Is the ground state in a magnetic field rotationally symmetric?

(a) A particle in the plane has H = −∇² − BL + B²r²/4 + v, with L its angular momentum, B = 6 and v = r⁴/4 + 16/r². Let E(m) be its lowest energy with L = m. Without a field the ground state has m = 0. Prove or refute that it still has.
(b) As in (a), with B = 10.

Bounds are rounded outwards (lower ones down, upper ones up). Differences and percentages come from the rounded numbers as printed.

(a) For ψ = rᵐe^(imθ)f(r) with m ≥ 0, f is a radial function in 2m + 2 dimensions with V = v + B²r²/4 − mB, and E(−m) = E(m) + 2mB.

For m = 5, V = r⁴/4 + 9r² − 30 + 16/r². Take f = φ = r e^(−3r²/2), so that f′/φ = 1/r − 3r. Averaging over the normalized φ², ⟨rⁿ⁺²⟩/⟨rⁿ⟩ = (n + 14)/6, so ⟨1/r²⟩ = 1/2, ⟨r²⟩ = 7/3 and ⟨r⁴⟩ = 56/9. Then
  kinetic = ⟨9r² − 6 + 1/r²⟩ = 21 − 6 + 1/2 = 31/2
  potential = ⟨r⁴/4 + 9r² − 30 + 16/r²⟩ = 14/9 + 21 − 30 + 8 = 5/9
and E(5) ≤ 31/2 + 5/9 = 289/18 < 16.06.

For m = 0, V = r⁴/4 + 9r² + 16/r². For real W(r), integrating ‖ψ′ + Wψ‖² by parts gives H = A†A + U, with A = d/dr + W and U = V + div W − W², where div W = W′ + W/r (it is enough to treat ψ that vanish near r = 0). As A†A ≥ 0, E(0) ≥ inf U, and a number lies under U if the difference can be written with no negative term. With W = ar², U = (1/4 − a²)r⁴ + 9r² + 3ar + 16/r², and inf U is largest near a = 0.500. For W = r²/2,
  div W = 3r/2 and W² = r⁴/4
  U = 9r² + 3r/2 + 16/r²
  r²(U − 51/2) = 9r⁴ + 3r³/2 − 51r²/2 + 16 = r(r − 7/6)²(9r + 45/2) + (59/4)(r − 245/236)² + 391/3776 ≥ 0
so E(0) ≥ 51/2 = 25.5.

So the claim is false. Uncertified, the levels for m = 0 to 5 are 30.790, 25.564, 21.762, 19.098, 17.266 and 16.027. The proved E(0) − E(5) ≥ 25.5 − 16.06 = 9.44 is 64% of the numerical difference.

(b) For m = 5, V = r⁴/4 + 25r² − 50 + 16/r². Take f = φ = r e^(−5r²/2), so that f′/φ = 1/r − 5r. Averaging over the normalized φ², ⟨rⁿ⁺²⟩/⟨rⁿ⟩ = (n + 14)/10, so ⟨1/r²⟩ = 5/6, ⟨r²⟩ = 7/5 and ⟨r⁴⟩ = 56/25. Then
  kinetic = ⟨25r² − 10 + 1/r²⟩ = 35 − 10 + 5/6 = 155/6
  potential = ⟨r⁴/4 + 25r² − 50 + 16/r²⟩ = 14/25 + 35 − 50 + 40/3 = −83/75
and E(5) ≤ 155/6 − 83/75 = 3709/150 < 24.73.

For m = 0, V = r⁴/4 + 25r² + 16/r². With W = ar, U = r⁴/4 + (25 − a²)r² + 2a + 16/r², and inf U is largest near a = 1.22. For W = r,
  div W = 2 and W² = r²
  U = r⁴/4 + 24r² + 2 + 16/r²
  r²(U − 41) = r⁶/4 + 24r⁴ − 39r² + 16 = (1521/64)(r² − 32/39)² + r⁶/4 + 15r⁴/64 ≥ 0
so E(0) ≥ 41.

So the claim is false. Uncertified, the levels for m = 0 to 5 are 50.296, 41.541, 35.071, 30.414, 27.070 and 24.643. The proved E(0) − E(5) ≥ 41 − 24.73 = 16.27 is 63% of the numerical difference.